Checking a proposed bound for the Ising model in a tilted field on a triangle

Each site has a spin ½ with Pauli matrices X, Y, Z, and a string is a product of these. A bound on the lowest eigenvalue E₀ is claimed by adding the numbered lines. Is the proof sound, and is the claim true?
  (a) H = −3Z₁Z₂ − 3Z₁Z₃ − Z₂Z₃ − 3X₁ − X₂ − X₃ − Z₁ − Z₂ − Z₃
    (1) −3Z₁Z₃ − Z₁ − Z₃ ≥ −3, as the strings commute, and their product keeps the three terms from all being negative
    (2) −3X₁ − 3Z₁Z₂ ≥ −3√2, as these anticommute
    (3) −X₂ − Z₂ ≥ −√2, as these anticommute
    (4) −X₃ − Z₂Z₃ ≥ −√2, as these anticommute
    Claim: E₀ ≥ −3 − 5√2
  (b) H = −Z₁Z₂ − Z₁Z₃ − Z₂Z₃ − 5X₁ − 5X₂ − 5X₃ − Z₁ − Z₂ − Z₃
    (1) −5X₁ − Z₁ ≥ −√26, as these anticommute
    (2) −5X₂ − Z₂ ≥ −√26, as these anticommute
    (3) −Z₁Z₂ ≥ −1
    (4) −5X₃ − Z₃ ≥ −√26, as these anticommute
    (5) −Z₁Z₃ ≥ −1
    (6) −Z₂Z₃ ≥ −1
    Claim: E₀ ≥ −3 − 3√26
  (c) H = −2Z₁Z₂ − 2Z₁Z₃ − 2Z₂Z₃ − 2X₁ − 2X₂ − 2X₃ − Z₁ − Z₂ − Z₃
    (1) −2X₁ − 2Z₁Z₂ ≥ −2, as when one string is ±1 the rest have mean 0
    (2) −Z₁ ≥ −1
    (3) −2X₂ − 2Z₂Z₃ ≥ −2, as when one string is ±1 the rest have mean 0
    (4) −Z₂ ≥ −1
    (5) −2X₃ − 2Z₁Z₃ ≥ −2, as when one string is ±1 the rest have mean 0
    (6) −Z₃ ≥ −1
    Claim: E₀ ≥ −9
  (d) H = −4Z₁Z₂ − 4Z₁Z₃ − 4Z₂Z₃ − 3X₁ − 3X₂ − 3X₃ − Z₁ − Z₂ − Z₃
    (1) −3X₁ − 4Z₁Z₂ ≥ −5, as these anticommute
    (2) −Z₁ ≥ −1
    (3) −3X₂ − 4Z₂Z₃ ≥ −4, as when one string is ±1 the rest have mean 0
    (4) −Z₂ ≥ −1
    (5) −3X₃ − 4Z₁Z₃ ≥ −4, as when one string is ±1 the rest have mean 0
    (6) −Z₃ ≥ −1
    Claim: E₀ ≥ −16

Proved bounds are rounded outwards (lower ones down, upper ones up). Percentages come from the rounded numbers as printed.

(a) Line by line:
(1) (−Z₁Z₃)(−Z₁) = Z₃, so when the first two terms are negative the third is negative too. The least value is −5, not −3.
(2) (−3X₁ − 3Z₁Z₂)² = 18, so the minimum is −3√2.
(3) (−X₂ − Z₂)² = 2, so the minimum is −√2.
(4) (−X₃ − Z₂Z₃)² = 2, so the minimum is −√2.
The left sides add up to H. With line (1) corrected, the argument proves only E₀ ≥ −5 − 3√2 − √2 − √2 = −5 − 5√2 ≥ −12.0711, against the claimed −3 − 5√2 ≈ −10.0711.

For an upper bound, take these blocks side by side (unnormalized, with Z = 1 on ↑):
  5|↑⟩ + |↓⟩ on site 1, with ⟨X₁⟩ = 5/13, ⟨Z₁⟩ = 12/13
  7|↑⟩ + |↓⟩ on site 2, with ⟨X₂⟩ = 7/25, ⟨Z₂⟩ = 24/25
  7|↑⟩ + |↓⟩ on site 3, with ⟨X₃⟩ = 7/25, ⟨Z₃⟩ = 24/25
A term's mean is the product of its parts' means in the blocks. This gives ⟨H⟩ = −3·(12/13)·(24/25) − 3·(12/13)·(24/25) − (24/25)·(24/25) − 3·(5/13) − 7/25 − 7/25 − 12/13 − 24/25 − 24/25 ≤ −10.7954. That is below the claimed bound, so the claim is false.

Hence −12.0711 ≤ E₀ ≤ −10.7954, a gap of 12% of the trial energy's depth below the spectrum's mean (at 0). Numerically (uncertified) E₀ ≈ −10.8348, so the lower bound has 97% of the slack.

(b) Line by line:
(1) (−5X₁ − Z₁)² = 26, so the minimum is −√26.
(2) (−5X₂ − Z₂)² = 26, so the minimum is −√26.
(3) (−Z₁Z₂)² = 1, so the minimum is −1.
(4) (−5X₃ − Z₃)² = 26, so the minimum is −√26.
(5) (−Z₁Z₃)² = 1, so the minimum is −1.
(6) (−Z₂Z₃)² = 1, so the minimum is −1.
The left sides add up to H. So the proof is sound, and E₀ ≥ −3 − 3√26 ≥ −18.2971.

For an upper bound, take the state:
  6|↑↑↑⟩ + 4|↑↑↓⟩ + 4|↑↓↑⟩ + 3|↑↓↓⟩ + 4|↓↑↑⟩ + 3|↓↑↓⟩ + 3|↓↓↑⟩ + 3|↓↓↓⟩ on sites 1, 2 and 3, with ⟨X₁⟩ = ⟨X₂⟩ = ⟨X₃⟩ = 19/20, ⟨Z₁⟩ = ⟨Z₂⟩ = ⟨Z₃⟩ = 17/60, ⟨Z₁Z₂⟩ = ⟨Z₁Z₃⟩ = ⟨Z₂Z₃⟩ = 1/6
This gives ⟨H⟩ = −1/6 − 1/6 − 1/6 − 5·(19/20) − 5·(19/20) − 5·(19/20) − 17/60 − 17/60 − 17/60 = −78/5 = −15.6.

Hence −18.2971 ≤ E₀ ≤ −15.6, a gap of 17% of the trial energy's depth below the spectrum's mean (at 0). Numerically E₀ ≈ −15.6114, so the lower bound has over 99% of the slack.

(c) Line by line:
(1) (−2X₁ − 2Z₁Z₂)² = 8, so the minimum is −2√2, not −2. It is reached where no one string is ±1.
(2) (−Z₁)² = 1, so the minimum is −1.
(3) (−2X₂ − 2Z₂Z₃)² = 8, so the minimum is −2√2, not −2. It is reached where no one string is ±1.
(4) (−Z₂)² = 1, so the minimum is −1.
(5) (−2X₃ − 2Z₁Z₃)² = 8, so the minimum is −2√2, not −2. It is reached where no one string is ±1.
(6) (−Z₃)² = 1, so the minimum is −1.
The left sides add up to H. With lines (1), (3) and (5) corrected, the argument proves only E₀ ≥ −2√2 − 1 − 2√2 − 1 − 2√2 − 1 = −3 − 6√2 ≥ −11.4853, against the claimed −9.

For an upper bound, take these blocks side by side:
  5|↑⟩ + |↓⟩ on site 1, with ⟨X₁⟩ = 5/13, ⟨Z₁⟩ = 12/13
  5|↑⟩ + |↓⟩ on site 2, with ⟨X₂⟩ = 5/13, ⟨Z₂⟩ = 12/13
  5|↑⟩ + |↓⟩ on site 3, with ⟨X₃⟩ = 5/13, ⟨Z₃⟩ = 12/13
This gives ⟨H⟩ = −2·(12/13)·(12/13) − 2·(12/13)·(12/13) − 2·(12/13)·(12/13) − 2·(5/13) − 2·(5/13) − 2·(5/13) − 12/13 − 12/13 − 12/13 = −1722/169 ≤ −10.1893. That is below the claimed bound, so the claim is false.

Hence −11.4853 ≤ E₀ ≤ −10.1893, a gap of 13% of the trial energy's depth below the spectrum's mean (at 0). Numerically E₀ ≈ −10.2200, so the lower bound has 98% of the slack.

(d) Line by line:
(1) (−3X₁ − 4Z₁Z₂)² = 25, so the minimum is −5.
(2) (−Z₁)² = 1, so the minimum is −1.
(3) (−3X₂ − 4Z₂Z₃)² = 25, so the minimum is −5, not −4. It is reached where no one string is ±1.
(4) (−Z₂)² = 1, so the minimum is −1.
(5) (−3X₃ − 4Z₁Z₃)² = 25, so the minimum is −5, not −4. It is reached where no one string is ±1.
(6) (−Z₃)² = 1, so the minimum is −1.
The left sides add up to H. With lines (3) and (5) corrected, the argument proves only E₀ ≥ −5 − 1 − 5 − 1 − 5 − 1 = −18, against the claimed −16.

For an upper bound, take these blocks side by side:
  6|↑⟩ + |↓⟩ on site 1, with ⟨X₁⟩ = 12/37, ⟨Z₁⟩ = 35/37
  6|↑⟩ + |↓⟩ on site 2, with ⟨X₂⟩ = 12/37, ⟨Z₂⟩ = 35/37
  6|↑⟩ + |↓⟩ on site 3, with ⟨X₃⟩ = 12/37, ⟨Z₃⟩ = 35/37
This gives ⟨H⟩ = −4·(35/37)·(35/37) − 4·(35/37)·(35/37) − 4·(35/37)·(35/37) − 3·(12/37) − 3·(12/37) − 3·(12/37) − 35/37 − 35/37 − 35/37 ≤ −16.4945. That is below the claimed bound, so the claim is false.

Hence −18 ≤ E₀ ≤ −16.4945, a gap of 9.1% of the trial energy's depth below the spectrum's mean (at 0). Numerically E₀ ≈ −16.5398, so the lower bound has 97% of the slack.